Quantum Max Cut on a trivalent cage of 4 quadrilaterals and 4 pentagons, with weights

On 12 qubits, hᵢⱼ = (1 − SWAPᵢⱼ)/2 projects on a singlet. Bound the top eigenvalue λ of Σ w hᵢⱼ over the 18 edges:
w = 3 on 1–2, 1–4, 1–7, 2–3, 2–8, 5–11, 6–10, 9–10, 10–11, 11–12
w = 2 on 3–4, 3–12, 4–5, 5–6, 6–7, 7–8, 8–9, 9–12

Bounds are rounded outwards (lower ones down, upper ones up). Percentages come from the printed bounds, and the share of λ that the matching achieves is rounded down.

Any state's score bounds λ from below. A maximum cut, {1,3,5,8,10,12} | {2,4,6,7,9,11}, misses 3–12, 6–7, and scores 42/2 as a product state. Singlets on the matching 1–7, 2–8, 3–4, 5–11, 6–10, 9–12 leave 1/4 on the other edges, and score 16 + 30/4 = 23.5.

From above, a star of d edges has Σh ≤ (d+1)/2, so the positive parts of 2⟨h⟩ − 1 form a fractional matching. Its dual, yᵢ + yⱼ ≥ w with y = 2 on {1,2,10,11} and 1 on {3…9,12}, gives λ ≤ (46 + 16)/2 = 31.

Squares of Hermitian operators are nonnegative, and expand by h² = h and {hᵢⱼ, hᵢₖ} = (hᵢⱼ + hᵢₖ − hⱼₖ)/2. Images are under the 8 symmetries generated by (1 2)(3 4)(5 12)(6 9)(7 8) and (1 10 2 11)(3 5 7 9)(4 6 8 12).
  (2 − (h₁,₂ + h₁,₄ + h₁,₇))² = 4 − 2(h₁,₂ + h₁,₄ + h₁,₇) − 0.5(h₂,₄ + h₂,₇ + h₄,₇), weight 15, 4 images
  (9 − 3h₁,₂ − 5(h₁,₄ + h₁,₇))² = 81 − 30h₁,₂ − 45(h₁,₄ + h₁,₇) − 7.5(h₂,₄ + h₂,₇) − 12.5h₄,₇, weight 2, 4 images
  (2 − (h₁,₄ + h₃,₄ + h₄,₅))² = 4 − 2(h₁,₄ + h₃,₄ + h₄,₅) − 0.5(h₁,₃ + h₁,₅ + h₃,₅), weight 30, 8 images
The weighted sum is ≥ 0, with constant 4×15×4 + 4×2×81 + 8×30×4 = 1848. Dropping non-edges, each coefficient of −h should reach 60w:
  1–2, 10–11: 2×15×2 + 2×2×30 = 180
  8 edges like 1–4: 15×2 + 2×45 + 30×2 = 180
  3–4, 5–6, 7–8, 9–12: 2×30×2 = 120
  3–12, 4–5, 6–7, 8–9: 2×30×2 = 120
So λ ≤ 1848/60 = 30.8.

Diagonalization certifies 28.4324 ≤ λ ≤ 28.4325. Measured from the lower end, the stars are 9.0% off and these squares 8.3%. At level k of a hierarchy, a semidefinite program finds the best sum of squares of degree-k polynomials in Paulis or swaps:
  Pauli level 1 (12 moments): λ ≤ 41.5836, 46% off
  swap level 1 (224 moments): λ ≤ 29.0746, 2.3% off
  Pauli level 2 (224 moments, 0.3 s): λ ≤ 28.5681, 0.48% off
  swap level 1 plus products of two edges (941 moments, 2 s): λ ≤ 28.4335, 0.0039% off

Uncertified ⟨h⟩ at swap level 1 (in brackets, the top eigenstate), for one edge of each symmetry class: 0.59 (0.59) on 1–2, 0.67 (0.68) on 1–4, 0.69 (0.74) on 3–4, 0.47 (0.33) on 3–12.

Total spin 6 scores 0. For each lower total spin S, the top eigenvalue, and its bound from swap level 1 with ⟨hS²⟩ = S(S+1)⟨h⟩ imposed:
  S = 5, irrep [11,1], dimension 12 − 1 = 11: x/2 ≈ 7.568, where x³ − 26x² + 191x − 402 = 0; bound 7.923
  S = 4, irrep [10,2], dimension 66 − 12 = 54: 15.049; bound 15.439
  S = 3, irrep [9,3], dimension 220 − 66 = 154: 19.955; bound 21.214
  S = 2, irrep [8,4], dimension 495 − 220 = 275: 24.299; bound 25.391
  S = 1, irrep [7,5], dimension 792 − 495 = 297: 26.824; bound 28.025
  S = 0, irrep [6,6], dimension 924 − 792 = 132: 28.432; bound 29.034
Only S = 0 has a bound reaching λ.

By the printed squares alone, the matching achieves 23.5/30.8 ≥ 76.2% of λ.